Li₆¹⁷⁺ as a pentagonal pyramid: a lower bound from the local energy, built term by term

An electron moves around these fixed nuclei, with positions (x, y, z) in bohr:
  1: charge 3 at (0, 0, 0.229)
  2: charge 3 at (0.425, 0, −0.046)
  3: charge 3 at (0.131, 0.405, −0.046)
  4: charge 3 at (−0.344, 0.25, −0.046)
  5: charge 3 at (−0.344, −0.25, −0.046)
  6: charge 3 at (0.131, −0.405, −0.046)
E is the ground-state energy. In atomic units, without the constant repulsion between the nuclei, H = −∇²/2 + V, where V is the sum over the nuclei of −(charge)/(distance from the nucleus). Write Δ for ∇².
A variational calculation with many Gaussians gives E ≈ −35.67 (computed). The task is to prove a lower bound without a basis set.

Terms that are alike share a coefficient, and are written as sums:
  Σ is over all the nuclei
  Σ_A is over nucleus 1
  Σ_B is over nuclei 2, 3, 4, 5 and 6
  Σ_K is over the pairs (1, 2), (1, 3), (1, 4), (1, 5) and (1, 6), 0.51 apart
  Σ_L is over the pairs (2, 3), (2, 6), (3, 4), (4, 5) and (5, 6), 0.50 apart
  Σ_T is over the triples (1, 2, 3), (1, 2, 6), (1, 3, 4), (1, 4, 5) and (1, 5, 6)
Inside a sum, a, b and d are the electron's distances from the first, second and third nucleus. So |∇a| = 1 and Δa = 2/a, and c = ∇a·∇b is the cosine of the angle between the directions to the two nuclei. Also r² = x² + y² + z².

The local energy of φ = exp(−S) is
  W = Hφ/φ = V + ΔS/2 − |∇S|²/2.
For any state ψ, integration by parts gives ⟨ψ|H − W|ψ⟩ = ∫|∇ψ − ψ∇φ/φ|²/2 ≥ 0, so E ≥ inf W (Barta's inequality). Here S must be finite inside the region. It may have cusps, but no kink across a surface, which would add a delta function to W. W is concave in the coefficients of S, so optimizing them is a convex problem with one constraint for each configuration, and only a few constraints are active. Adding a multiple of f to S changes W at the rate Δf/2 − ∇S·∇f. It can raise the best bound by at most its coefficient times the sum of these rates, weighted by the active constraints' Lagrange multipliers. Limits are for ε → 0⁺. Where W diverges, the constraint is that its leading coefficient is not negative, and the rates are those of that coefficient. The rates use the printed coefficients. Multipliers and optimized values are only computed. The multipliers add up to 1, apart from those where W diverges, and negligible ones are left out. “Proved” means that W ≥ the bound was verified for all configurations by interval arithmetic on boxes, with 1/r as a coordinate far away, and with each pole bounded through its coefficient. Proved bounds are rounded down, and the gaps and their percentages come from the bounds and E as printed.

Start with S = α Σ_A(a) + β Σ_B(a), a product of orbitals on all the nuclei. W's poles at the nuclei must not be negative, so α ≥ 3 and β ≥ 3. But far away all the ∇a are parallel, so |∇S|² tends to at least 324, and the best bound is only −162. S needs each cusp only near its own nucleus.

Each new term comes from a scan of simple ones, with additive constants sized from the variational calculation. Every candidate in turn is added, with all the coefficients roughly optimized, and one is picked by how close its bound comes to the computed E, with a penalty for a long formula. The other candidates shown are sampled afterwards, favouring those that gain, but leaving out any that beat it or nearly tie. Pairs of the candidates shown are tried too, though some may be skipped. A pair is kept only if it looks clearly better than those tried that include the term picked and have no tiny coefficient. The search also tries dropping a term that it added earlier, or changing any additive constant in it. These tries are reported only when they are adopted.

Round 1. About 130 candidates are tried for a term γf, including these:
  f = Σ_K((a − b)²), Δf = Σ_K(12 − 4a/b − 4b/a − 4c).
  f = Σ_L(1/(a² + b²)), Δf = Σ_L(−12/(a² + b²)² + 8a²/(a² + b²)³ + 8b²/(a² + b²)³ + 16abc/(a² + b²)³).
  f = ln(1.5 Σ_A(exp(−4a)) + Σ_B(exp(−4a))).
  f = Σ_A(ln(1 + a)), Δf = Σ_A(2/(a(1 + a)) − 1/(1 + a)²).
  f = Σ_L(ln(0.3 + ab)), Δf = Σ_L(2a/(b(0.3 + ab)) + 2b/(a(0.3 + ab)) + 2c/(0.3 + ab) − a²/(0.3 + ab)² − b²/(0.3 + ab)² − 2abc/(0.3 + ab)²).
  f = Σ_L(ab/(0.3 + a + b)), Δf = Σ_L(2a/(b(0.3 + a + b)) + 2b/(a(0.3 + a + b)) + 2c/(0.3 + a + b) − 2a(2 + c)/(0.3 + a + b)² − 2b(2 + c)/(0.3 + a + b)² + 4ab(1 + c)/(0.3 + a + b)³).
  f = Σ_K(1/(a + b)), Δf = Σ_K(−2/(a(a + b)²) − 2/(b(a + b)²) + 4(1 + c)/(a + b)³).
With all the coefficients optimized again:
  f | best γ | bound
  Σ_K((a − b)²) | −1.3 | −41.7
  Σ_L(1/(a² + b²)) | no gain (meaning under about 1% of what is left to gain)
  ln(1.5 Σ_A(exp(−4a)) + Σ_B(exp(−4a))) | −1.0 | −36.6
  Σ_A(ln(1 + a)) | 15 | −86.6
  Σ_L(ln(0.3 + ab)) | 1.8 | −41.3
  Σ_L(ab/(0.3 + a + b)) | 4.9 | −41.0
  Σ_K(1/(a + b)) | −0.21 | −85.0
Keep ln(1.5 Σ_A(exp(−4a)) + Σ_B(exp(−4a))), so that S = α Σ_A(a) + β Σ_B(a) + γ ln(1.5 Σ_A(exp(−4a)) + Σ_B(exp(−4a))).
With γ = −1.03, β = 0.46 and α = 0.49, E ≥ −36.65 is proved, which leaves a gap of 0.98 to the computed E.
At the optimum, the active constraints are:
  (1) (−0.286, 0, 0.168), 0.29 from nucleus 1: multiplier 0.69
  (2) (−0.412, 0.3, −0.045), 0.084 from nucleus 4: multiplier 0.17
  (3) (0, 0, −0.09), 0.32 from nucleus 1: multiplier 0.14

Round 2. About 120 candidates are tried for a term δf, including these:
  f = 1/(0.3 + r²), Δf = 8r²/(0.3 + r²)³ − 6/(0.3 + r²)².
  f = Σ_K(ln(0.3 + (a − b)²)), Δf = Σ_K(4(a − b)/(a(0.3 + (a − b)²)) − 4(a − b)/(b(0.3 + (a − b)²)) + 4(1 − c)/(0.3 + (a − b)²) + 8(a − b)²(c − 1)/(0.3 + (a − b)²)²).
  f = 1/Σ(a), for which, with m for the sum, ∇m = Σ((1)∇a), Δm = Σ(2/a) and Δf = 2|∇m|²/m³ − Δm/m².
  f = Σ_K(b/(0.3 + a)), Δf = Σ_K(2/(b(0.3 + a)) − 2b/(a(0.3 + a)²) − 2c/(0.3 + a)² + 2b/(0.3 + a)³).
  f = z²/√(0.3 + r²), Δf = −7z²/((0.3 + r²)√(0.3 + r²)) + 3r²z²/((0.3 + r²)²√(0.3 + r²)) + 2/√(0.3 + r²).
  f = z/√(0.3 + r²), Δf = 3r²z/((0.3 + r²)²√(0.3 + r²)) − 5z/((0.3 + r²)√(0.3 + r²)).
With all the coefficients optimized again:
  f | rates at (1), (2), (3) | weighted sum | best δ | bound
  1/(0.3 + r²) | 3.3, 17, −26 | 1.5 | no gain
  Σ_K(ln(0.3 + (a − b)²)) | 8.3, −15, 31 | 7.5 | 0.038 | −36.35
  1/Σ(a) | 0.44, 1.6, −1.7 | 0.34 | 0.26 | −36.58
  Σ_K(b/(0.3 + a)) | 2.8, 4.6, 20 | 5.5 | 0.015 | −36.55
  z²/√(0.3 + r²) | 0.31, 1.3, 0.89 | 0.56 | 0.096 | −36.59
  z/√(0.3 + r²) | −3.7, 0.45, 5.4 | −1.7 | −0.078 | −36.53
Keep Σ_K(ln(0.3 + (a − b)²)), so that S = α Σ_A(a) + β Σ_B(a) + γ ln(1.5 Σ_A(exp(−4a)) + Σ_B(exp(−4a))) + δ Σ_K(ln(0.3 + (a − b)²)).
With δ = 0.04, γ = −1.08, β = 0.37 and α = 0.57, E ≥ −36.36 is proved, which leaves a gap of 0.69.
At the optimum, the active constraints are:
  (1) (−0.36, 0, 0.07), 0.28 from nuclei 4 and 5: multiplier 0.84
  (2) (0, 0, 0.36), 0.13 from nucleus 1: multiplier 0.09
  (3) (−0.407, 0.296, −0.049), 0.078 from nucleus 4: multiplier 0.04
  (4) (−0.29, 0, 0.15), 0.30 from nucleus 1: multiplier 0.03

Round 3. About 110 candidates are tried for a term ηf, including these:
  f = Σ_L(1/(a² + b²)).
  f = Σ_B(1/(0.03 + a²)), Δf = Σ_B(8a²/(0.03 + a²)³ − 6/(0.03 + a²)²).
  f = Σ_K(ab/(1 + a + b)), Δf = Σ_K(2a/(b(1 + a + b)) + 2b/(a(1 + a + b)) + 2c/(1 + a + b) − 2a(2 + c)/(1 + a + b)² − 2b(2 + c)/(1 + a + b)² + 4ab(1 + c)/(1 + a + b)³).
  f = Σ_K(ln(a + b)), Δf = Σ_K(2/(a(a + b)) + 2/(b(a + b)) − 2(1 + c)/(a + b)²).
  f = 1/Σ(a).
  f = Σ_K(ab/(a + b)), Δf = Σ_K(2a/(b(a + b)) + 2b/(a(a + b)) + 2c/(a + b) − 2a(2 + c)/(a + b)² − 2b(2 + c)/(a + b)² + 4ab(1 + c)/(a + b)³).
With all the coefficients optimized again:
  f | rates at (1), (2), (3), (4) | weighted sum | best η | bound
  Σ_L(1/(a² + b²)) | −120, 100, 120, 3.1 | −87 | −0.00037 | −36.32
  Σ_B(1/(0.03 + a²)) | 93, 180, −930, 120 | 61 | 0.0015 | −36.30
  Σ_K(ab/(1 + a + b)) | 0.11, 2.9, −3.7, 0.74 | 0.23 | 0.46 | −36.30
  Σ_K(ln(a + b)) | −3.7, −17, −27, 0.51 | −5.7 | −0.043 | −36.20
  1/Σ(a) | 0.32, 1.6, 1.5, 0.27 | 0.48 | 0.33 | −36.26
  Σ_K(ab/(a + b)) | −0.92, 3.0, −3.6, −0.54 | −0.66 | −0.048 | −36.32
Keep Σ_K(ln(a + b)), so that S = α Σ_A(a) + β Σ_B(a) + γ ln(1.5 Σ_A(exp(−4a)) + Σ_B(exp(−4a))) + δ Σ_K(ln(0.3 + (a − b)²)) + η Σ_K(ln(a + b)).
With η = −0.04, δ = 0.045, γ = −1.11, β = 0.4 and α = 0.8, E ≥ −36.23 is proved, which leaves a gap of 0.56.
At the optimum, the active constraints are:
  (1) (−0.45, 0, −0.01), 0.27 from nuclei 4 and 5: multiplier 0.45
  (2) (−0.18, 0, 0.12), 0.21 from nucleus 1: multiplier 0.43
  (3) (−0.44, 0.32, −0.06), 0.12 from nucleus 4: multiplier 0.12

Round 4. About 100 candidates are tried for a term ζf, including these:
  f = Σ_A(√(0.1 + a²)), Δf = Σ_A(3/√(0.1 + a²) − a²/((0.1 + a²)√(0.1 + a²))).
  f = Σ_K(a/(a + b)), Δf = Σ_K(2/(a(a + b)) − 2(2 + c)/(a + b)² − 2a/(b(a + b)²) + 4a(1 + c)/(a + b)³).
  f = Σ_A(1/(0.03 + a²)), Δf = Σ_A(8a²/(0.03 + a²)³ − 6/(0.03 + a²)²).
  f = Σ_K(1/(a + b)).
  f = ln(0.7 Σ_A(exp(−6a)) + Σ_B(exp(−6a))).
  f = Σ_K(ln(0.1 + (a − b)²)), Δf = Σ_K(4(a − b)/(a(0.1 + (a − b)²)) − 4(a − b)/(b(0.1 + (a − b)²)) + 4(1 − c)/(0.1 + (a − b)²) + 8(a − b)²(c − 1)/(0.1 + (a − b)²)²).
  f = Σ_K((a − b)²).
With all the coefficients optimized again:
  f | rates at (1), (2), (3) | weighted sum | best ζ | bound
  Σ_A(√(0.1 + a²)) | −1.36, 2.64, −3.70 | 0.079 | 0.25 | −36.18
  Σ_K(a/(a + b)) | −4.7, 6.8, −3.1 | 0.44 | 0.062 | −36.19
  Σ_A(1/(0.03 + a²)) | 54, 13, 48 | 36 | 0.0012 | −36.17
  Σ_K(1/(a + b)) | 23.3, −33.9, 37.6 | 0.42 | no gain
  ln(0.7 Σ_A(exp(−6a)) + Σ_B(exp(−6a))) | 5.7, 0.086, −6.3 | 1.8 | 0.10 | −36.06
  Σ_K(ln(0.1 + (a − b)²)) | −20, 12, −11 | −5.2 | −0.0044 | −36.18
  Σ_K((a − b)²) | −0.41, 3.3, −5.2 | 0.61 | 0.037 | −36.18
Keep ln(0.7 Σ_A(exp(−6a)) + Σ_B(exp(−6a))), so that S = α Σ_A(a) + β Σ_B(a) + γ ln(1.5 Σ_A(exp(−4a)) + Σ_B(exp(−4a))) + δ Σ_K(ln(0.3 + (a − b)²)) + η Σ_K(ln(a + b)) + ζ ln(0.7 Σ_A(exp(−6a)) + Σ_B(exp(−6a))).
With ζ = 0.1, η = −0.06, δ = 0.06, γ = −1.39, β = 0.35 and α = 0.795, E ≥ −36.07 is proved, which leaves a gap of 0.40.
At the optimum, the active constraints are:
  (1) (−0.45, 0, 0.02), 0.28 from nuclei 4 and 5: multiplier 0.41
  (2) (−0.24, 0.174, 0.107), 0.20 from nucleus 4: multiplier 0.4
  (3) (−0.46, 0.34, −0.06), 0.15 from nucleus 4: multiplier 0.1
  (4) (0, 0, 0.09), 0.14 from nucleus 1: multiplier 0.09

Round 5. About 90 candidates are tried for a term κf, including these:
  f = Σ_K(a/(0.3 + b)), Δf = Σ_K(2/(a(0.3 + b)) − 2a/(b(0.3 + b)²) − 2c/(0.3 + b)² + 2a/(0.3 + b)³).
  f = ln(Σ(a)), for which, with m for the sum, ∇m = Σ((1)∇a), Δm = Σ(2/a) and Δf = Δm/m − |∇m|²/m².
  f = Σ_K(a/(0.1 + b)), Δf = Σ_K(2/(a(0.1 + b)) − 2a/(b(0.1 + b)²) − 2c/(0.1 + b)² + 2a/(0.1 + b)³).
  f = Σ_K(ln(a² + b²)), Δf = Σ_K(12/(a² + b²) − 4a²/(a² + b²)² − 4b²/(a² + b²)² − 8abc/(a² + b²)²).
With all the coefficients optimized again:
  f | rates at (1), (2), (3), (4) | weighted sum | best κ | bound
  Σ_K(a/(0.3 + b)) | −10.4, 9.21, −17.4, 42.1 | 1.5 | 0.060 | −35.99
  ln(Σ(a)) | −2.5, 1.6, −6.2, 8.0 | −0.29 | −0.32 | −36.01
  Σ_K(a/(0.1 + b)) | −9.1, 18, −1.9, 59 | 8.6 | 0.0040 | −36.02
  Σ_K(ln(a² + b²)) | −32, 36, −69, 99 | 3.3 | 0.0078 | −36.04
Keep Σ_K(a/(0.3 + b)), so that S = α Σ_A(a) + β Σ_B(a) + γ ln(1.5 Σ_A(exp(−4a)) + Σ_B(exp(−4a))) + δ Σ_K(ln(0.3 + (a − b)²)) + η Σ_K(ln(a + b)) + ζ ln(0.7 Σ_A(exp(−6a)) + Σ_B(exp(−6a))) + κ Σ_K(a/(0.3 + b)).
With κ = 0.06, ζ = 0.12, η = −0.09, δ = 0.06, γ = −1.49, β = 0.401 and α = 0.46, E ≥ −36 is proved, which leaves a gap of 0.33.
At the optimum, the active constraints are:
  (1) (−0.48, 0, 0.04), 0.30 from nuclei 4 and 5: multiplier 0.508
  (2) (−0.23, 0.17, 0.1), 0.20 from nucleus 4: multiplier 0.44
  (3) (0, 0, 0.11), 0.12 from nucleus 1: multiplier 0.05
  (4) (−0.08, 0, −0.38), 0.49 from nuclei 4 and 5: multiplier 0.002
  (5) (ε − 0.344, 0.25, −0.046), on nucleus 4: εW → β − 2.58γ − 1.82δ + 1.97η − 5.22ζ − 5.63κ − 3 (to three digits), multiplier 0.31

Round 6. About 80 candidates are tried for a term νf, including these:
  f = ln(2 Σ_A(exp(−6a)) + Σ_B(exp(−6a))).
  f = 1/Σ(1/(0.2 + a)), for which, with m for the sum, ∇m = Σ((−1/(0.2 + a)²)∇a), Δm = Σ(2/(0.2 + a)³ − 2/(a(0.2 + a)²)) and Δf = 2|∇m|²/m³ − Δm/m².
  f = Σ_K(b/(1 + a)), Δf = Σ_K(2/(b(1 + a)) − 2b/(a(1 + a)²) − 2c/(1 + a)² + 2b/(1 + a)³).
  f = Σ_L(ab/(a + b)), Δf = Σ_L(2a/(b(a + b)) + 2b/(a(a + b)) + 2c/(a + b) − 2a(2 + c)/(a + b)² − 2b(2 + c)/(a + b)² + 4ab(1 + c)/(a + b)³).
  f = Σ_T(abd/(a + b + d)²).
  f = ln(Σ(a)).
  f = Σ_K(ab/(a + b)).
With all the coefficients optimized again:
  f | rates at (1), (2), (3), (4), (5) | weighted sum | best ν | bound
  ln(2 Σ_A(exp(−6a)) + Σ_B(exp(−6a))) | 11, −0.96, −27, 19, −5.0 | 2.3 | 0.043 | −35.94
  1/Σ(1/(0.2 + a)) | −0.26, 0.14, 0.49, −0.38, 0.20 | 0.015 | 3.3 | −35.95
  Σ_K(b/(1 + a)) | −2.15, 2.40, 0.974, −0.950, 0.664 | 0.22 | no gain
  Σ_L(ab/(a + b)) | −3.7, 3.3, 4.7, −4.1, 2.0 | 0.42 | 0.14 | −35.95
  Σ_T(abd/(a + b + d)²) | −1.1, 0.23, 3.6, −1.4, 0.50 | −0.13 | no gain
  ln(Σ(a)) | −3.4, 2.0, 8.4, −3.7, 0.32 | −0.34 | −0.29 | −35.93
  Σ_K(ab/(a + b)) | −4.8, 1.7, 17, −6.3, 1.0 | −0.54 | no gain
Keep ln(Σ(a)), so that S = α Σ_A(a) + β Σ_B(a) + γ ln(1.5 Σ_A(exp(−4a)) + Σ_B(exp(−4a))) + δ Σ_K(ln(0.3 + (a − b)²)) + η Σ_K(ln(a + b)) + ζ ln(0.7 Σ_A(exp(−6a)) + Σ_B(exp(−6a))) + κ Σ_K(a/(0.3 + b)) + ν ln(Σ(a)).
With ν = −0.3, κ = 0.06, ζ = 0.15, η = −0.055, δ = 0.07, γ = −1.555, β = 0.435 and α = 0.38, E ≥ −35.95 is proved, which leaves a gap of 0.28.

In all, S = 0.38 Σ_A(a) + 0.435 Σ_B(a) − 1.555 ln(1.5 Σ_A(exp(−4a)) + Σ_B(exp(−4a))) + 0.07 Σ_K(ln(0.3 + (a − b)²)) − 0.055 Σ_K(ln(a + b)) + 0.15 ln(0.7 Σ_A(exp(−6a)) + Σ_B(exp(−6a))) + 0.06 Σ_K(a/(0.3 + b)) − 0.3 ln(Σ(a))
gives E ≥ −35.95. The gap is 0.78% of the binding energy, −E.